Which operators carry a lower bound: one C–C σ bond and two unpaired electrons of triplet cyanocarbene with its C2–C3 bond stretched to 1.50 Å

Triplet cyanocarbene (C₂HN, SMILES N#C[CH], with its heavy atoms numbered from the left), with its C2–C3 bond stretched from 1.27 to 1.50 Å. It lies along z. We keep 4 electrons in 4 localized ROHF/cc-pVDZ orbitals of the triplet, and freeze the other 16. Filled in the mean field: 1 = σ(C2–C3). Half filled: 2 = px(C3), 3 = py(C3). Empty: 4 = σ*(C2–C3).

Let a_p and b_p remove an up and a down electron from orbital p, and E_pq = a_p†a_q + b_p†b_q. Then H = Σ h_pq E_pq + ½ Σ (pq|rs) (E_pq E_rs − δ_qr E_ps) is defined by these rounded integrals, with h_pq = h_qp and (pq|rs) = (qp|rs) = (rs|pq). Any others are set to zero. That can drop small repulsion integrals. With that and the rounding, this H is only a model of the active space. Energies are in millihartree.
h11 = −2476, h22 = −1768, h33 = −1768, h44 = −1500, h14 = 150
(11|11) = 695, (11|22) = 463, (11|33) = 463, (11|44) = 672, (22|22) = 517, (22|33) = 468, (22|44) = 482, (33|33) = 517, (33|44) = 482, (44|44) = 701
(12|12) = 44, (13|13) = 44, (14|14) = 157, (23|23) = 25, (24|24) = 31, (34|34) = 31
(11|14) = 5, (22|14) = −93, (33|14) = −93
(12|24) = −31, (13|34) = −31

E₀ is the lowest energy of this finite-basis H for 4 electrons with total spin 1. ⟨H⟩ is linear in the moments γ_pq = ⟨E_pq⟩ and Γ(pq|rs) = ⟨E_pq E_rs⟩ − δ_qr γ_ps, the spin-free one- and two-electron reduced density matrices (RDMs). As H is real, we can take the state to be real, with γ_pq = γ_qp and Γ(pq|rs) = Γ(rs|pq) = Γ(qp|sr). Minimizing ⟨H⟩ over all values of the moments that meet a chosen set of necessary conditions is a semidefinite program, and gives a lower bound (the variational 2-RDM method, or bootstrap).

Our operators are the excitations E_pq, the triplet excitations M_pq = √6 b_p†a_q, the singlet pairs S_pq = b_q a_p + b_p a_q, the triplet pairs T_pq = √6 a_q a_p, the hole pairs S† and T†, and c_p = √2 a_p and c†. The square roots only clear fractions. Averaging a state over all directions of its spin leaves γ and Γ unchanged, so we always do so, for trial states too. Then γ and Γ determine the averages of our operators' products. Normal ordering gives
⟨E_pq†E_rs⟩ = δ_pr γ_qs + Γ(qp|rs)
⟨M_pq†M_rs⟩ = 3δ_pr γ_qs − Γ(qp|rs) − 2Γ(qs|rp)
⟨S_pq†S_rs⟩ = Γ(pr|qs) + Γ(ps|qr)
⟨T_pq†T_rs⟩ = Γ(pr|qs) − Γ(ps|qr)
For holes, add 2δ_pq w_rs + 2δ_rs w_pq − δ_ps w_rq − δ_rq w_ps to each Γ(pq|rs), where w = δ − γ.

The N-representability conditions that we impose are:
- Sum rules, two for the number of electrons and one for the total spin: R = Σ γ_pp − 4, R_pq = Σ_r Γ(pq|rr) − 3γ_pq and V = Σ Γ(pq|qp) + 4 are zero.
- Box bounds: 0 ≤ γ_pp ≤ 2, 0 ≤ Γ(pp|qq) ≤ 4, and any other γ is within ±1 and Γ within ±2.
- ⟨A†A⟩ ≥ 0 for each single operator A above.
- The square O†O has ⟨O†O⟩ ≥ 0 for every real combination O of the operators in a chosen basis, so that their moment matrix ⟨A†B⟩ is positive semidefinite. It has a block for each type of operator, and the constant 1 counts as type E. Complete blocks give the P (S, T), Q (S†, T†) and G (E, M) conditions.

This H is small enough to diagonalize, so we do that first. To make a trial state, we take the main kets of the exact lowest state, and optimize and round their amplitudes. This trial state, which we don't normalize, gives an upper bound. In its kets, pq creates the singlet pair a_p†b_q† + a_q†b_p†, pp creates a_p†b_p†, and a lone p creates a_p†.
ψ = 50|11 2 3⟩ − 4|44 2 3⟩ − 2|12 3 4⟩ + 2|34 1 2⟩
Its energy is U ≈ −5602.537, and its correlation energy, counted from its first ket, is 16.5. The orbitals hold 1.98, 1.00, 1.00 and 0.02 electrons. By the gap we mean U minus the lower bound, and by a gain or loss a rise or fall of the lower bound. We also use E₀ to judge our progress and decide when to stop.

We start with all 73 operators in the basis. The bound is then −5604.503, and the gap is 1.966. Adding the T1 and T2 conditions as well, ⟨O†O + OO†⟩ ≥ 0 for every cubic O, would leave 0.081. The question is which of our operators the bound needs, if we let the gap grow to a limit of about 10. Choices are made before rounding, and ties or very near ties are broken arbitrarily. Gains, losses and computed bounds follow from the rounded gaps, so a very small gain or loss shows as zero. Moments, matrix entries, weights and other diagnostics are each rounded from unrounded values, so they can disagree in the last digits, or show as zero when small. Numbers are computed in floating point unless they are called proved. Proved bounds are rounded outwards, and the windows between them come from the printed numbers, as do percentages. By the minimizer we mean the optimal moments, taken near their analytic centre if they aren't unique.

Leaving aside the smallest blocks:
block | operators | gap without it | gap with no other block
E | 17 | 3.32 | 25.37
M | 16 | 6.49 | 40.7
S | 10 | 3.38 | 111.8
S† | 10 | 5.31 | 92.3
T | 6 | 1.966 | 1907
T† | 6 | 1.966 | 1907

The dual solution is a certificate: it writes ⟨H⟩ as the bound plus nonnegative terms, such as weighted squares. A term's slack is its value in ψ, so the slacks add up to the gap and show where the bound, or ψ, falls short. In a tight certificate, an operator's square can therefore have a large weight only if the operator nearly annihilates ψ. A certificate's split into squares isn't unique, so squares that we quote in different places can come from different splits.

These are some of the certificate's main squares:
weight | operator | slack
312 | M14 − 0.18 M11 − 0.08 M41 + 0.04 M22 + … | 0.45
277 | S14 + 0.14 S22 + 0.14 S33 + 0.13 S44 + … | 0.0001
254 | S14† − 0.15 S11† − 0.14 S22† − 0.14 S33† + … | 0.0001
162 | E11 + E44 − 2 + … | <0.0001
39 | E13 − 0.94 E34 − 0.09 E43 + 0.09 E31 | 0.40
39 | E12 − 0.94 E24 − 0.09 E42 + 0.09 E21 | 0.40
22 | M44 + 0.58 M11 | 0.72
16 | E23 − E32 | 0
3.4 | S33† + S22† + 0.98 S11† + 0.08 S44† | 0.0005
To see why M14 and M41 go together, note that M14|44 2 3⟩ = −M41|11 2 3⟩. These kets have amplitudes −4 and 50 in ψ, so they cancel in M14 − 0.08 M41. Its square averages to 0.013 in ψ, against 0.051 for M14 alone.
Since S14 takes an electron from the nearly empty σ*(C2–C3), it nearly annihilates ψ, and its square averages to about 0 there.
Since S14† puts an electron into the nearly full σ(C2–C3), it nearly annihilates ψ, and its square averages to about 0 there.

Losses from leaving out sum rules instead: the R_pp → 0.010; the other R_pq → 0.000; the spin rules → 0.007; all but R → 0.138.

We first remove the whole of blocks T, T†, c and c†, which leaves a gap of 1.966. We then try removing each operator in turn, and drop E14, E22, E23, E32, E33, E41, M12, M13, M21, M23, M24, M31, M32, M34, M42, M43, M44, S12, S13, S23, S24, S34, S12†, S13†, S23†, S24† and S34†, which add little. That leaves a gap of 1.967. From here we remove one operator at a time. Removing an operator is like adding an infinite ε to its diagonal entry in the moment matrix. As ε grows, the bound falls at the rate Z, the operator's diagonal entry in the certificate's Gram matrix. But Z shrinks as other operators take over, at first over the range r = −Z/(dZ/dε). So Zr is a rough guide to the loss. It is usually too low, and far too low if the others can't take over fully. One extra solve gives Z and r for every operator, from the interior-point solver's Hessian on the central path at a barrier weight of gap/200. The first time, we try every removal by solving again. After that we try the four with the least Zr, five at random, and those that lost least when last tried. We take the one that loses least, and the tables show it with a random sample of the others that we tried.

With 26 operators left, the gap is 1.967. We try 26 removals, and show 6.
operator | Z | r | Zr | loss
E11 | 126 | 0.0089 | 1.1 | 0.873
E34 | 41 | 0.023 | 0.94 | 0.414
E42 | 0.42 | 0.68 | 0.29 | 0.359
M33 | 0.52 | 5.5 | 2.9 | 4.52
S14† | 140 | 0.00026 | 0.036 | 0.036
S44† | 0.088 | 1.3 | 0.11 | 0.218
We remove S14†, which puts a singlet pair into σ(C2–C3) and σ*(C2–C3). That makes S44 matter more: its loss rises from 29.5 to 286.4.
The new minimizer has Γ(11|44) = 0.000 (0.006 in ψ) and Γ(12|12) = −0.0020 (0.0000 in ψ; coefficient 44 in ⟨H⟩, counting every term with this moment). For A = S14†, B = S22†, C = S11† and D = S44†,
⟨A†A⟩ = 2 − γ11 − γ44 + Γ(11|44) + Γ(14|41) = 0
⟨A†B⟩ = 2Γ(12|42) = 0.00040, ⟨B†B⟩ = 4 − 4γ22 + 2Γ(22|22) = 0.00218
⟨A†C⟩ = −2γ14 + 2Γ(11|14) = 0.00023, ⟨B†C⟩ = 2Γ(12|12) = −0.00399, ⟨C†C⟩ = 4 − 4γ11 + 2Γ(11|11) = 0.0371
⟨A†D⟩ = −2γ14 + 2Γ(14|44) = −0.0032, ⟨B†D⟩ = 2Γ(24|24) = −0.0040, ⟨C†D⟩ = 2Γ(14|14) = −0.334, ⟨D†D⟩ = 4 − 4γ44 + 2Γ(44|44) = 3.96
So O = A − 0.8B − 0.4C − 0.03D has ⟨O†O⟩ = −0.00050, against 0.000016 in ψ.

With 25 operators left, the gap is 2.003. We try 15 removals, and show 8.
operator | Z | r | Zr | loss
E11 | 120 | 0.0082 | 1.0 | 0.913
E13 | 52 | 0.028 | 1.5 | 0.581
E21 | 0.39 | 0.68 | 0.27 | 0.371
M14 | 293 | 0.38 | 111 | 80.4
S22 | 7.4 | 0.0073 | 0.054 | 1.50
S33 | 7.4 | 0.0073 | 0.054 | 1.50
S44 | 12 | 0.027 | 0.32 | 286.4
S44† | 0.094 | 1.2 | 0.11 | 0.200
We remove S44†, which puts a singlet pair into σ*(C2–C3). That makes the constant matter more: its loss rises from 0.913 to 2.63.
The new minimizer has Γ(12|12) = −0.006 (0.000 in ψ; coefficient 44 in ⟨H⟩). For A = S22†, B = S11† and C = S44†,
⟨A†A⟩ = 4 − 4γ22 + 2Γ(22|22) = 0.004
⟨A†B⟩ = 2Γ(12|12) = −0.0122, ⟨B†B⟩ = 4 − 4γ11 + 2Γ(11|11) = 0.038
⟨A†C⟩ = 2Γ(24|24) = 0.00, ⟨B†C⟩ = 2Γ(14|14) = −0.34, ⟨C†C⟩ = 4 − 4γ44 + 2Γ(44|44) = 3.96
So O = A + 0.8B + 0.07C has ⟨O†O⟩ = −0.010, against 0.0001 in ψ.

With 24 operators left, the gap is 2.203. We try 14 removals, and show 8.
operator | Z | r | Zr | loss
E13 | 57 | 0.036 | 2.1 | 0.777
E21 | 0.46 | 0.73 | 0.34 | 0.532
E24 | 49 | 0.032 | 1.6 | 0.619
E34 | 49 | 0.032 | 1.6 | 0.619
E42 | 0.47 | 0.79 | 0.37 | 0.620
S22 | 7.8 | 0.0074 | 0.058 | 2.71
S33 | 7.8 | 0.0074 | 0.058 | 2.71
S33† | 15 | 0.014 | 0.21 | 2.43
We remove E21, which moves an electron from σ(C2–C3) to px(C3). That makes M33 matter more: its loss rises from 5.97 to 9.59.
The new minimizer has Γ(24|42) = −0.019 (−0.006 in ψ; coefficient 31 in ⟨H⟩), Γ(12|24) = 0.13 (0.09 in ψ; coefficient −62 in ⟨H⟩), γ11 = 1.98, γ14 = 0.01, γ44 = 0.020 and Γ(12|21) = −0.98. For O = E24 − 0.1 E21,
⟨O†O⟩ = [γ44 + Γ(24|42)] + 0.01[γ11 + Γ(12|21)] − 0.2[γ14 + Γ(12|24)] = 0.0010 + 0.0100 − 0.0280 = −0.0170, against 0.0055 in ψ.

With 23 operators left, the gap is 2.735. We try 10 removals, and show 6.
operator | Z | r | Zr | loss
E24 | 30 | 0.0070 | 0.21 | 0.094
E34 | 37 | 0.023 | 0.85 | 0.36
M22 | 0.63 | 10 | 6.3 | 9.59
S11 | 0.12 | 1.4 | 0.17 | 0.68
S22 | 6.8 | 0.013 | 0.088 | 2.61
S11† | 10 | 0.10 | 1.0 | 10.14
We remove E24, which moves an electron from σ*(C2–C3) to px(C3).
The new minimizer has Γ(24|42) = −0.0206 (−0.006 in ψ; coefficient 31 in ⟨H⟩), Γ(12|24) = 0.131 (0.09 in ψ; coefficient −62 in ⟨H⟩), γ22 = 0.9995, γ44 = 0.0206, Γ(12|21) = −0.9821, Γ(12|42) = 0.0010 and Γ(24|24) = −0.006. For O = E12 − E24 − 0.14 E42,
⟨O†O⟩ = [γ22 + Γ(12|21)] + [γ44 + Γ(24|42)] + 0.0196[γ22 + Γ(24|42)] − 2Γ(12|42) − 0.28Γ(12|24) + 0.28Γ(24|24) = 0.0174 + 0.0000 + 0.0192 − 0.0020 − 0.0367 − 0.0017 = −0.0038, against 0.021 in ψ.

With 22 operators left, the gap is 2.829. We try 10 removals, and show 7.
operator | Z | r | Zr | loss
E31 | 0.28 | 0.68 | 0.19 | 0.28
E34 | 37 | 0.020 | 0.74 | 0.35
E42 | 0.85 | 0.79 | 0.67 | 0.93
S14 | 262 | 0.0033 | 0.86 | 423
S22 | 10 | 0.034 | 0.34 | 185.9
S33 | 8.5 | 0.015 | 0.13 | 3.24
S33† | 11 | 0.026 | 0.29 | 3.12
We remove E31, which moves an electron from σ(C2–C3) to py(C3). That makes M22 matter more: its loss rises from 9.50 to 12.38.
The new minimizer has Γ(34|43) = −0.020 (−0.006 in ψ; coefficient 31 in ⟨H⟩), γ11 = 1.98, γ14 = 0.006, γ44 = 0.021, Γ(13|31) = −0.98 and Γ(13|34) = 0.101. For O = E34 − 0.1 E31,
⟨O†O⟩ = [γ44 + Γ(34|43)] + 0.01[γ11 + Γ(13|31)] − 0.2[γ14 + Γ(13|34)] = 0.0010 + 0.0100 − 0.0214 = −0.0104, against 0.0055 in ψ.

With 21 operators left, the gap is 3.11. We try 10 removals, and show 8.
operator | Z | r | Zr | loss
E11 | 113 | 0.010 | 1.1 | 2.01
E13 | 41 | 0.035 | 1.4 | 0.71
E34 | 18 | 0.0051 | 0.092 | 0.07
E42 | 0.48 | 1.0 | 0.48 | 0.66
E43 | 0.48 | 1.0 | 0.48 | 0.66
M41 | 2.1 | 24 | 50 | 18.20
S11 | 0.18 | 1.5 | 0.27 | 0.78
S33 | 8.1 | 0.021 | 0.17 | 3.24
We remove E34, which moves an electron from σ*(C2–C3) to py(C3).
The new minimizer has Γ(34|43) = −0.0211 (−0.006 in ψ; coefficient 31 in ⟨H⟩), Γ(13|34) = 0.105 (0.085 in ψ; coefficient −62 in ⟨H⟩), γ33 = 0.9998, γ44 = 0.0215, Γ(13|31) = −0.9886, Γ(13|43) = 0.0013 and Γ(34|34) = −0.007. For O = E13 − 0.9 E34 − 0.1 E43,
⟨O†O⟩ = [γ33 + Γ(13|31)] + 0.81[γ44 + Γ(34|43)] + 0.01[γ33 + Γ(34|43)] − 1.8Γ(13|43) − 0.2Γ(13|34) + 0.18Γ(34|34) = 0.0112 + 0.0003 + 0.0098 − 0.0023 − 0.0210 − 0.0013 = −0.0033, against 0.016 in ψ.

With 20 operators left, the gap is 3.18. We try 11 removals, and show 8.
operator | Z | r | Zr | loss
E12 | 41 | 0.032 | 1.3 | 0.64
E13 | 41 | 0.032 | 1.3 | 0.64
E42 | 0.48 | 0.94 | 0.45 | 0.64
E43 | 0.48 | 0.94 | 0.45 | 0.64
M11 | 6.6 | 0.010 | 0.066 | 116.1
M22 | 0.74 | 15 | 11 | 12.31
S22 | 9.4 | 0.026 | 0.24 | 185.8
S44 | 27 | 0.037 | 1.0 | 421
We remove E12, which moves an electron from px(C3) to σ(C2–C3). That makes M33 matter more: its loss rises from 12.31 to 68.1.
The new minimizer has Γ(12|24) = 0.24 (0.09 in ψ; coefficient −62 in ⟨H⟩), γ22 = 1.000, Γ(12|21) = −1.000 and Γ(24|42) = −0.02. For O = E12 − 0.2 E42,
⟨O†O⟩ = [γ22 + Γ(12|21)] + 0.04[γ22 + Γ(24|42)] − 0.4Γ(12|24) = 0.000 + 0.039 − 0.096 = −0.057, against 0.018 in ψ.

Next we remove these, with the gap after each: E13 → 3.82; E42 → 3.82; E43 → 3.82.

With 16 operators left, the gap is 3.82. We try 9 removals, and show 6.
operator | Z | r | Zr | loss
1 | 422 | 0.0027 | 1.1 | 1.59
E11 | 106 | 0.011 | 1.2 | 1.59
S22 | 6.2 | 0.054 | 0.33 | 185.8
S33 | 6.2 | 0.054 | 0.33 | 185.8
S22† | 6.9 | 0.065 | 0.45 | 12.37
S33† | 6.9 | 0.065 | 0.45 | 12.37
We remove the constant. That makes S11 matter more: its loss rises from 2.06 to 5.92.
The new minimizer has Γ(11|11) = 1.947 (1.975 in ψ), γ44 = 0.0264 (0.019 in ψ), Γ(11|44) = 0 (0.006 in ψ), γ11 = 1.9736 and Γ(44|44) = 0.017. For O = E44 + 0.93 E11 − 1.9,
⟨O†O⟩ = [γ44 + Γ(44|44)] + 0.8649[γ11 + Γ(11|11)] + 3.61 + 1.86Γ(11|44) − 3.8γ44 − 3.534γ11 = 0.043 + 3.391 + 3.610 + 0.000 − 0.100 − 6.975 = −0.031, against 0.0016 in ψ.

Next we remove these, with the gap after each: E11 → 5.41; E44 → 5.41.

Every removal that we try now would take the gap past our limit, so we stop. A check of all the removals shows that the cheapest, of S11, would raise it to 11.33. We end with these 13 operators, for which the bound is −5607.95 and the gap is 5.41:
Block M: M11, M14, M22, M33, M41
Block S: S11, S14, S22, S33, S44
Block S†: S11†, S22†, S33†

Losses don't add. Two operators that can stand in for each other lose more together than the sum, and two that need each other lose less. We try a random 40 of the 42 pairs that share an orbital or a block. These are the three that lose most relative to the sum, the two that lose least, and three more at random:
A | B | without A | without B | without both
M11 | S11 | 174.5 | 5.92 | 442
M22 | S22† | 181.0 | 13.96 | 193.4
M33 | M41 | 181.0 | 16.82 | 193.3
M33 | S33† | 181.0 | 13.96 | 193.4
M41 | S11 | 16.82 | 5.92 | 300
S11 | S11† | 5.92 | 19.46 | 181.9
S11† | S22† | 19.46 | 13.96 | 19.46
S11† | S33† | 19.46 | 13.96 | 19.46

For comparison, a greedy search upwards from an empty basis picks these, with the gap after each: M11, M14 and M44 → 1205; M41 → 854; S11†, S14†, S22† and S33† → 376; S44† → 256.3; M22 and M33 → 16.57; S22 and S44 → 13.48.

For a proof in whole numbers, we take the conditions that we chose, and leave out operators or split blocks wherever that loses little. We then search for whole numbers near their sum-of-squares certificate for 20⟨H⟩, by lattice reduction and simulated annealing, having found nothing good enough for 2⟨H⟩, 4⟨H⟩ or 10⟨H⟩. Each Gram matrix Z below is given by its lower triangle. It is positive semidefinite, since in Gaussian elimination every pivot is positive, and so Σ Z_AB ⟨A†B⟩ ≥ 0.

M14: 5402
M11: −550 85
M41: −476 48 42
M22: 340 −33 −30 22
M33: 340 −37 −30 21 22
Pivots: 5402, 29, 0.05, 0.51, 0.11

S14: 11424
S44: 775 880
S22: −310 155 82
S33: −310 155 67 64
S11: 72 71 14 14 6
Pivots: 11424, 827, 36, 5.8, 0.06

S11†: 1206
S33†: 206 60
S22†: 206 58 58
Pivots: 1206, 25, 1.8

Single squares, with |O|² = O†O: 78|E34|² + 78|E24|² + 190|E13|² + 206|E12|² + 42|S23|² + 3382|T14†|²
Sum rules: −21348 R + 4510 R11 − 3100 R14 + 4684 R22 + 4676 R33 + 4956 R44 + 271 V
Subtract the averages of all these from 20⟨H⟩. For example, these coefficients of 20⟨H⟩ split as follows:
Γ(12|21): 880 = 206 (single squares) + 132 (M) + 542 (sum rules)
Γ(12|24): −1240 = −1240 (M)
Γ(13|31): 880 = 190 (single squares) + 148 (M) + 542 (sum rules)
Γ(13|34): −1240 = −1240 (M)
Γ(14|14): 3140 = 2856 (M) + 284 (S)
Γ(14|41): 3140 = −3382 (single squares) − 5444 (M) + 11424 (S) + 542 (sum rules)
Γ(23|32): 500 = 42 (single squares) − 84 (M) + 542 (sum rules)
Γ(24|42): 620 = 78 (single squares) + 542 (sum rules)
The remainder is −112064 − 53γ11 + 56Γ(11|44) + Γ(22|22) + 41Γ(33|33) + 8Γ(33|44) + 23Γ(44|44), which by the box bounds is at least −112170.
So E₀ ≥ −112170/20. The computed bound was −5607.95, so this shorter proof gives up 0.55.

With the trial state, we have proved −5608.50 ≤ E₀ ≤ −5602.53, a window of 5.97, or 36% of ψ's correlation energy. Our earlier diagonalization gave E₀ ≈ −5602.62, so the lower bound is off by 5.88 and the upper by 0.09.